Order of two Bloch levels at Γ in a simple cubic lattice with space group Pn3̄m

A particle in the infinite continuum has H = −∇² + V, with

V = −C₁
C₁ = sin 2x sin 2y cos z + cyclic

Lengths are in units of a/2π and energies of (2πħ/a)²/2m, for a cube of side a. Reciprocal vectors G = (h, j, l) have integer entries, and |G|² = h² + j² + l².

At Bloch vector k = (0, 0, 0), sector A is even under (x, y, z) → (x + π, −y, z + π) and (−z + π, y, −x + π), and odd under (−x + π, −y + π, z). Sector B is even under (−y + π, −x + π, z) and (z, y, x), and odd under (x + π, −y, z + π). Bound their lowest levels, E_A and E_B, and Δ = E_B − E_A. “+ cyclic” adds the two images, under x → y → z → x, of all the terms before it in its sum.

Bounds are rounded outwards (lower ones down, upper ones up), and each term in a sum's upper bound is rounded up. Percentages, and bounds on Δ for this V, come from the printed numbers.

Term by term V ≥ −(1×3) = −3, and subdividing the cell proves V ≥ v = −2.24.

Sector A has symmetrized waves of kinetic energy 1, 2, 3, …, of which five are needed.

function | kinetic energy t | mean square
f₁ = cos y | 1 | 1/2
f₂ = sin 2x sin y cos z + cos x sin y sin 2z | 6 | 1/4
f₃ = sin 2x sin 2z | 8 | 1/4
f₄ = sin 2x cos 2y sin 2z | 12 | 1/8
f₅ = sin 2x sin 3y cos z + cos x sin 3y sin 2z | 14 | 1/4

C₁f₁ = (1/2) f₂ + (1/2) f₃ + (1/2) f₄ + (1/2) f₅
Vf₁ = −0.5 f₂ − 0.5 f₃ − 0.5 f₄ − 0.5 f₅

So f₁ has energy θ = 1, and squared couplings (after normalization) w₂ = 0.5²/2 = 0.125, w₃ = 0.5²/2 = 0.125, w₄ = 0.5²/4 = 0.0625 and w₅ = 0.5²/2 = 0.125. W = V − v is nonnegative with mean 2.24 in f₁, so Cauchy–Schwarz gives W ≥ |Wf₁⟩⟨Wf₁|/⟨f₁, Wf₁⟩ (Aronszajn). This rank-one term lifts the lowest level of −∇² + v from −1.24 to at least E, for any E between that and the next level, −0.24, at which Σ w/(t + v − E) ≤ 2.24²/(E + 1.24) − 2.24. At E = −0.25 the left side is 0.125/4.01 + 0.125/6.01 + 0.0625/10.01 + 0.125/12.01 ≤ 0.032 + 0.021 + 0.007 + 0.011 = 0.071 and the right is at least 2.828, so E_A ≥ −0.25. V averages 0 in f₂, so f₁ + u f₂ has energy (1 − 0.5 u + 3 u²)/(1 + 0.5 u²), and u = 0.1 gives E_A ≤ 0.98.

Sector B starts at t = 1, 3, 5, …, of which four are needed.

function | t | mean square
g₁ = sin x + sin y + sin z | 1 | 3/2
g₂ = sin 2x cos y cos z + cyclic | 6 | 3/8
g₃ = sin 2x sin 2y sin 2z | 12 | 1/8
g₄ = cos 3x sin 2y cos z + cos 3x cos y sin 2z + cyclic | 14 | 3/4

C₁g₁ = g₂ + (3/2) g₃ − (1/2) g₄
Vg₁ = −g₂ − 1.5 g₃ + 0.5 g₄

Here θ = 1, and w₂ = 1²/4 = 0.25, w₃ = 1.5²/12 = 0.1875 and w₄ = 0.5²/2 = 0.125. Now W has mean 2.24, and E = 0.75 lies between −1.24 and 0.76. The sum is 0.25/3.01 + 0.1875/9.01 + 0.125/11.01 ≤ 0.084 + 0.021 + 0.012 = 0.117, against 2.24²/1.99 − 2.24 ≥ 0.281, so E_B ≥ 0.75. V averages 0 in g₂, so g₁ + u g₂ has energy (1 − 0.5 u + 1.5 u²)/(1 + 0.25 u²), and u = 0.2 gives E_B ≤ 0.96.

So far −0.23 ≤ Δ ≤ 1.21, which leaves the order open. Now let P project on a sector's n functions of least kinetic energy, listed above or not. Ritz's upper bound ignores the rest. Schur's lower bound keeps the couplings to them, but lowers V to −2.24 among them. Aronszajn's lowers W = V + 2.24 ≥ 0 to WP(PWP)⁻¹PW, and also bounds the second level, which Temple's inequality needs.

sector | n | Ritz (upper) | Schur | Aronszajn | Temple | (upper − best lower)/splitting | time
A | 1 | 1.00 | −0.25 | −0.25 | no bound | 6633% | 4 ms
A | 3 | 1.000 | 0.911 | 0.914 | 0.460 | 456% | 4 ms
A | 7 | 0.975 | 0.929 | 0.931 | 0.628 | 233% | 5 ms
A | 17 | 0.952 | 0.939 | 0.939 | 0.813 | 69% | 6 ms
A | 40 | 0.941355 | 0.941305 | 0.941306 | 0.939987 | 0.26% | 10 ms
A | 88 | 0.94130974 | 0.94130940 | 0.94130940 | 0.94129494 | 0.0018% | 25 ms
B | 1 | 1.00 | 0.75 | 0.75 | no bound | 1327% | 4 ms
B | 3 | 1.00 | 0.87 | 0.88 | 0.71 | 637% | 4 ms
B | 7 | 0.950 | 0.916 | 0.917 | 0.791 | 175% | 4 ms
B | 16 | 0.92261 | 0.92245 | 0.92245 | 0.92087 | 0.85% | 5 ms
B | 36 | 0.9224668 | 0.9224657 | 0.9224657 | 0.9224462 | 0.0058% | 8 ms
B | 80 | 0.92246581 | 0.92246580 | 0.92246580 | 0.92246579 | 5.3×10⁻⁵% | 16 ms

Hence −0.01884394 ≤ Δ ≤ −0.01884359, and B is lower. The table's percentages take the splitting as 0.018843765. Among all the levels at this k (uncertified), E_A is shared by bands 3 to 5 and E_B is band 2.

First-order perturbation theory gives Δ = 0, missing the splitting. Second order gives 1 − 0.125/5 − 0.125/7 − 0.0625/11 − 0.125/13 ≈ 0.941846 for A, which is provably too high, by about 2.8% of |Δ|. For B it gives 1 − 0.25/5 − 0.1875/11 − 0.125/13 ≈ 0.923339, which is provably too high, by about 4.6% of |Δ|.

With λV in place of V, the two unrounded second-order sums predict Δ ≈ −0.01851 λ².

λ | predicted | certified Δ
−1 | −0.0185 | [−0.0189, −0.0188]
0.25 | −0.00116 | [−0.00116, −0.00115]
0.5 | −0.00463 | [−0.00466, −0.00465]
1 | −0.0185 | [−0.0189, −0.0188]
2 | −0.0740 | [−0.0763, −0.0762]
4 | −0.296 | [−0.186, −0.185]